Two qubits with XY exchange, and two modes with transverse and anisotropic coupling

With Pauli matrices X, Y, Z and untruncated oscillators a and b, in units of a's quantum,
H = Z₁ + Z₂ − 0.5(X₁X₂ + Y₁Y₂) + a†a + 0.5b†b + 0.5(X₁ − X₂)(a + a†) + [(0.6X₁ − 0.3iY₁)b† + h.c.].
Bound the ground energy E from below, by sums of squares and by constraints on the ground state's moments.

Bounds are rounded outwards (lower ones down, upper ones up). Gaps and percentages come from the printed numbers, unless stated otherwise.

H is real and commutes with Z₁Z₂(−1)^(a†a + b†b). A Ritz state with up to 16 quanta gives E ≤ −2.3469255, which is S ≈ 0.347 below the uncoupled level at −2.000. Dropping the squares A†A with A = 0.5(X₁ − X₂) + a and 0.5A†A with A = 1.2X₁ − 0.6iY₁ + b leaves −1.4 + 0.28Z₁ + Z₂ − 0.5Y₁Y₂, so E ≥ −2.7742, a gap of 1.2 S.

Any other squares A†A may be dropped too, if what remains acts on the qubits alone. Letting A combine a, a†, b, b† and qubit operators of the same symmetry gives −2.3788, closing 93% of that gap. Further terms in A, the best pair first, with the runners-up in brackets:
Z₁b and Z₁b†: −2.3613, 97% closed (in their place, the pair with Z₁a would reach about −2.3620 and that with Z₁Z₂b −2.3641).
Z₁Z₂a and Z₁Z₂a†: −2.3579, 97% closed (in their place, the pair with Z₁a would reach about −2.3586 and that with Z₂a −2.3589).
Z₁a and Z₁a†: −2.3563, 98% closed (in their place, the pair with Z₂a would reach about −2.3565 and that with Y₁Y₂a −2.3572).

Pruned and rounded, such a certificate is H = R + Σ Qᵢⱼvᵢ†vⱼ, with Q positive semidefinite and given by its lower triangle:
v = (X₁, iY₁, X₂, iY₂, a, a†, Z₁b, Z₁b†),
Q = [0.44; −0.5, 0.804; −0.25, 0.181, 0.545; 0.237, −0.25, −0.5, 0.488; 0.414, −0.131, −0.324, 0.187, 0.917; 0.086, −0.131, −0.176, 0.187, 0, 0.083; −0.302, 0.579, −0.032, −0.041, 0.024, −0.046, 0.486; −0.002, 0.021, 0.032, −0.041, 0.046, −0.024, 0, 0.014].
Expanding reproduces H's terms with oscillators, for example:
X₁a: 0.414 + 0.086 = 0.5
X₂a: −0.324 − 0.176 = −0.5
X₁b: 0.579 + 0.021 = 0.6
iY₁b: 0.302 − 0.002 = 0.3
a†a: 0.917 + 0.083 = 1
b†b: 0.486 + 0.014 = 0.5
iY₁a: 0.131 − 0.131 = 0
iY₂a: −0.187 + 0.187 = 0
Z₁X₂b: −0.032 + 0.032 = 0
iZ₁Y₂b: 0.041 − 0.041 = 0
What remains is R = −2.374, so E ≥ −2.374. This short version closes 94% of the first gap.

Allowing every A that is linear in the oscillators is the same as minimizing ⟨H⟩ over moments of degree 2 with all ⟨A†A⟩ ≥ 0, and gives −2.3550. An eigenstate also has ⟨[H, O]⟩ = 0, which that optimum violates. Of the most violated cases, these four gain most, with shares from unrounded bounds:
[H, X₁b] = −0.6 − 0.3Z₁ − 0.5X₁b + 2iY₁b + iZ₁Y₂b + 0.6(Z₁b² − Z₁b†b) has the mean 0.023. Imposed alone, it closes 8.2% of what is left.
[H, X₁Z₂b] = −0.6Z₂ − 0.3Z₁Z₂ + iY₂b − 0.5X₁Z₂b + 2iY₁Z₂b + i(X₁Y₂ab + X₁Y₂a†b) + 0.6(Z₁Z₂b² − Z₁Z₂b†b) has the mean −0.023. Imposed alone, it closes 6.7% of what is left.
[H, X₂b] = −0.6X₁X₂ + 0.3iY₁X₂ − 0.5X₂b + 2iY₂b + iY₁Z₂b has the mean 0.021. Imposed alone, it closes 4.4% of what is left.
[H, Z₁X₂b] = 0.3X₁X₂ − 0.6iY₁X₂ + iY₁b − 0.5Z₁X₂b + 2iZ₁Y₂b − i(Y₁X₂ab + Y₁X₂a†b) − 0.6(X₁X₂b² − X₁X₂b†b) − 1.2i(Y₁X₂b² + Y₁X₂b†b) has the mean 0.020. Imposed alone, it closes 1.3% of what is left.
A ground state has ⟨O†[H, O]⟩ ≥ 0 as well, since O cannot lower its energy. The cases that limit the fourth moments are
O = a²: ⟨X₁a†²a − X₂a†²a + 2a†²a²⟩ ≤ 0.
O = ab: ⟨0.6X₁a†b†a − 0.3iY₁a†b†a + 0.5(X₁a†b†b − X₂a†b†b) + 1.5a†b†ab⟩ ≤ 0.
O = b²: ⟨1.2X₁b†²b − 0.6iY₁b†²b + b†²b²⟩ ≤ 0.

In the table O runs over the products whose commutator fits the degree, and ⟨Oᵢ†[H, Oⱼ]⟩ is a positive matrix.
constraints | moments | lower bound | gap/S | time
degree 2: squares | 65 | −2.3550 | 0.023 | 20 ms
and [H, O] | 65 | −2.3502 | 0.0094 | 20 ms
and O†[H, O] | 65 | −2.3502 | 0.0094 | 50 ms
degree 4: squares alone | 291 | −2.3550 | 0.023 | 0.3 s
and O†[H, O] for O = a², ab, b² | 291 | −2.34762 | 0.0020 | 0.2 s
and [H, O] | 291 | −2.34718 | 7.3e-4 | 0.3 s
and O†[H, O] | 291 | −2.3469286 | 8.9e-6 | 1 s
Squares of degree 4 alone gain nothing, as their quartic terms cannot cancel. The solver's residuals are bounded with the ground state's ‖aᵏψ‖ ≤ 1 and ‖bᵏψ‖ ≤ 1.8ᵏ, which follow from taking those powers for O. Maximizing ⟨H⟩ under the last row's constraints gives E ≤ −2.3424 with no trial state.

With ⟨H⟩ held below the Ritz bound, the sixth row encloses these moments of the equal mixture of ground states:
moment | first row's optimum (uncertified) | proved
⟨Z₁⟩ | −0.629 | [−0.598, −0.588]
⟨Z₂⟩ | −0.944 | [−0.9418, −0.9410]
⟨X₁X₂⟩ | −0.118 | [−0.093, −0.089]
⟨Y₁Y₂⟩ | 0.062 | [0.069, 0.072]
⟨X₁a⟩ | −0.394 | [−0.385, −0.382]
⟨X₂a⟩ | 0.199 | [0.1937, 0.1945]
⟨X₁b⟩ | −0.776 | [−0.79, −0.77]
⟨iY₁b⟩ | 0.142 | [0.081, 0.090]
⟨a²⟩ | 0.297 | [0.288, 0.290]